Traces of powers of H for seven Pauli strings on three qubits

Each site has a spin ½ with Pauli matrices X, Y, Z, and a string is a product of these. From symmetries and four moments of the spectrum, bound the lowest eigenvalue E₀ of
  (a) H = 3Z₂ + 2Z₃ + 3X₁Z₂ + X₂X₃ − 3X₁X₂X₃ + 2Y₁Y₂X₃ − 2X₁Z₂Z₃
  (b) H = −3Z₂ − Z₃ − 2X₁Z₂ + 4X₂X₃ − 3X₁X₂X₃ + 4Y₁Y₂X₃ + 4X₁Z₂Z₃
  (c) H = −4Z₂ + 2Z₃ + X₁Z₂ + X₂X₃ + 3X₁X₂X₃ + 2Y₁Y₂X₃ + 3X₁Z₂Z₃

Bounds are rounded outwards (lower ones down, upper ones up). Percentages come from the rounded numbers as printed.

(a) Let τ be the trace divided by 8, which picks out the constant term. Then τ(H) = 0 and τ(H²) = 9 + 4 + 9 + 1 + 9 + 4 + 4 = 40. The commuting pairs give
  2(3Z₂)(2Z₃) = 12Z₂Z₃
  2(3Z₂)(3X₁Z₂) = 18X₁
  2(3Z₂)(−2X₁Z₂Z₃) = −12X₁Z₃
  2(2Z₃)(3X₁Z₂) = 12X₁Z₂Z₃
  2(2Z₃)(−2X₁Z₂Z₃) = −8X₁Z₂
  2(3X₁Z₂)(2Y₁Y₂X₃) = 12Z₁X₂X₃
  2(3X₁Z₂)(−2X₁Z₂Z₃) = −12Z₃
  2(X₂X₃)(−3X₁X₂X₃) = −6X₁
  2(X₂X₃)(−2X₁Z₂Z₃) = 4X₁Y₂Y₃
  2(−3X₁X₂X₃)(2Y₁Y₂X₃) = 12Z₁Z₂
  2(−3X₁X₂X₃)(−2X₁Z₂Z₃) = −12Y₂Y₃
so H² = 40 + 12Z₂Z₃ + 12X₁ − 12X₁Z₃ + 12X₁Z₂Z₃ − 8X₁Z₂ + 12Z₁X₂X₃ − 12Z₃ + 4X₁Y₂Y₃ + 12Z₁Z₂ − 12Y₂Y₃. Pairing equal strings, τ(H³) = 2·(−12) + 3·(−8) − 2·12 = −72 and τ(H⁴) = 40² + 12² + 12² + 12² + 12² + 8² + 12² + 12² + 4² + 12² + 12² = 2832.

By Samuelson's inequality, a value taken by a fraction w of a list is within √(variance·(1/w − 1)) of its mean. With w = 1/8, E₀ ≥ −√(40·7) = −2√70 ≥ −16.7333.

The same inequality holds for the spectrum of (H − 3/2)². For (H − a)², the mean is τ(H²) + a² and the variance is τ(H⁴) − τ(H²)² − 4aτ(H³) + 4a²τ(H²). Here the mean is 40 + 9/4 = 169/4 and the variance is 2832 − 1600 + 432 + 360 = 2024. So (E₀ − 3/2)² ≤ 169/4 + √(2024·7) = 169/4 + 2√3542, and E₀ ≥ −11.1996.

The best mixed state proportional to (H − b)² has as its energy the lower root of τ(H²)x² − τ(H³)x − τ(H²)². From 40x² + 72x − 1600 = 0, E₀ ≤ −7.2882. To do better, take the state (unnormalized, with Z = 1 on ↑):
  2|↑↑↑⟩ + 6|↑↓↓⟩ + 7|↓↓↓⟩ on sites 1, 2 and 3, with ⟨Z₂⟩ = ⟨Z₃⟩ = −81/89, ⟨X₁Z₂⟩ = −84/89, ⟨X₂X₃⟩ = 24/89, ⟨X₁X₂X₃⟩ = 28/89, ⟨X₁Z₂Z₃⟩ = 84/89, ⟨Y₁Y₂X₃⟩ = −28/89
This gives ⟨H⟩ = 3·(−81/89) + 2·(−81/89) + 3·(−84/89) + 24/89 − 3·(28/89) + 2·(−28/89) − 2·(84/89) = −941/89 ≤ −10.5730.

Hence −11.1996 ≤ E₀ ≤ −10.5730, a gap of 5.9% of the trial energy's depth below the spectrum's mean (at 0). Numerically (uncertified) E₀ ≈ −10.5830, so the lower bound has 98% of the slack.

(b) Here τ(H²) = 9 + 1 + 4 + 16 + 9 + 16 + 16 = 71. The commuting pairs give
  2(−3Z₂)(−Z₃) = 6Z₂Z₃
  2(−3Z₂)(−2X₁Z₂) = 12X₁
  2(−3Z₂)(4X₁Z₂Z₃) = −24X₁Z₃
  2(−Z₃)(−2X₁Z₂) = 4X₁Z₂Z₃
  2(−Z₃)(4X₁Z₂Z₃) = −8X₁Z₂
  2(−2X₁Z₂)(4Y₁Y₂X₃) = −16Z₁X₂X₃
  2(−2X₁Z₂)(4X₁Z₂Z₃) = −16Z₃
  2(4X₂X₃)(−3X₁X₂X₃) = −24X₁
  2(4X₂X₃)(4X₁Z₂Z₃) = −32X₁Y₂Y₃
  2(−3X₁X₂X₃)(4Y₁Y₂X₃) = 24Z₁Z₂
  2(−3X₁X₂X₃)(4X₁Z₂Z₃) = 24Y₂Y₃
so H² = 71 + 6Z₂Z₃ − 12X₁ − 24X₁Z₃ + 4X₁Z₂Z₃ − 8X₁Z₂ − 16Z₁X₂X₃ − 16Z₃ − 32X₁Y₂Y₃ + 24Z₁Z₂ + 24Y₂Y₃. Pairing equal strings, τ(H³) = 16 − 2·(−8) + 4·4 = 48 and τ(H⁴) = 71² + 6² + 12² + 24² + 4² + 8² + 16² + 16² + 32² + 24² + 24² = 8565.

With w = 1/8, E₀ ≥ −√(71·7) = −√497 ≥ −22.2935.

The same inequality holds for the spectrum of (H − 3)². Here the mean is 71 + 9 = 80 and the variance is 8565 − 5041 − 576 + 2556 = 5504. So (E₀ − 3)² ≤ 80 + √(5504·7) = 80 + 8√602, and E₀ ≥ −13.6219.

From 71x² − 48x − 5041 = 0, E₀ ≤ −8.0948. To do better, take the state:
  4|↑↑↑⟩ − 2|↑↓↓⟩ − 2|↓↑↑⟩ + 3|↓↓↓⟩ on sites 1, 2 and 3, with ⟨Z₂⟩ = ⟨Z₃⟩ = 7/33, ⟨X₁Z₂⟩ = −4/33, ⟨X₂X₃⟩ = ⟨X₁Z₂Z₃⟩ = −28/33, ⟨X₁X₂X₃⟩ = 32/33, ⟨Y₁Y₂X₃⟩ = −16/33
This gives ⟨H⟩ = −3·(7/33) − 7/33 − 2·(−4/33) + 4·(−28/33) − 3·(32/33) + 4·(−16/33) + 4·(−28/33) = −404/33 ≤ −12.2424.

Hence −13.6219 ≤ E₀ ≤ −12.2424, a gap of 11% of the trial energy's depth below the spectrum's mean (at 0). Numerically E₀ ≈ −12.2517, so the lower bound has over 99% of the slack.

(c) Here τ(H²) = 16 + 4 + 1 + 1 + 9 + 4 + 9 = 44. The commuting pairs give
  2(−4Z₂)(2Z₃) = −16Z₂Z₃
  2(−4Z₂)(X₁Z₂) = −8X₁
  2(−4Z₂)(3X₁Z₂Z₃) = −24X₁Z₃
  2(2Z₃)(X₁Z₂) = 4X₁Z₂Z₃
  2(2Z₃)(3X₁Z₂Z₃) = 12X₁Z₂
  2(X₁Z₂)(2Y₁Y₂X₃) = 4Z₁X₂X₃
  2(X₁Z₂)(3X₁Z₂Z₃) = 6Z₃
  2(X₂X₃)(3X₁X₂X₃) = 6X₁
  2(X₂X₃)(3X₁Z₂Z₃) = −6X₁Y₂Y₃
  2(3X₁X₂X₃)(2Y₁Y₂X₃) = −12Z₁Z₂
  2(3X₁X₂X₃)(3X₁Z₂Z₃) = −18Y₂Y₃
so H² = 44 − 16Z₂Z₃ − 2X₁ − 24X₁Z₃ + 4X₁Z₂Z₃ + 12X₁Z₂ + 4Z₁X₂X₃ + 6Z₃ − 6X₁Y₂Y₃ − 12Z₁Z₂ − 18Y₂Y₃. Pairing equal strings, τ(H³) = 2·6 + 12 + 3·4 = 36 and τ(H⁴) = 44² + 16² + 2² + 24² + 4² + 12² + 4² + 6² + 6² + 12² + 18² = 3488.

With w = 1/8, E₀ ≥ −√(44·7) = −2√77 ≥ −17.5500.

The same inequality holds for the spectrum of (H − 5/2)². Here the mean is 44 + 25/4 = 201/4 and the variance is 3488 − 1936 − 360 + 1100 = 2292. So (E₀ − 5/2)² ≤ 201/4 + √(2292·7) = 201/4 + 2√4011, and E₀ ≥ −10.801.

From 44x² − 36x − 1936 = 0, E₀ ≤ −6.2367. To do better, take the state:
  4|↑↑↓⟩ − 2|↑↓↑⟩ + 5|↓↑↓⟩ − |↓↓↑⟩ on sites 1, 2 and 3, with ⟨Z₂⟩ = ⟨X₁Z₂⟩ = 18/23, ⟨Z₃⟩ = −18/23, ⟨X₂X₃⟩ = −13/23, ⟨X₁X₂X₃⟩ = −14/23, ⟨X₁Z₂Z₃⟩ = −22/23, ⟨Y₁Y₂X₃⟩ = −6/23
This gives ⟨H⟩ = −4·(18/23) + 2·(−18/23) + 18/23 − 13/23 + 3·(−14/23) + 2·(−6/23) + 3·(−22/23) = −223/23 ≤ −9.6956.

Hence −10.801 ≤ E₀ ≤ −9.6956, a gap of 11% of the trial energy's depth below the spectrum's mean (at 0). Numerically E₀ ≈ −9.7196, so the lower bound has 98% of the slack.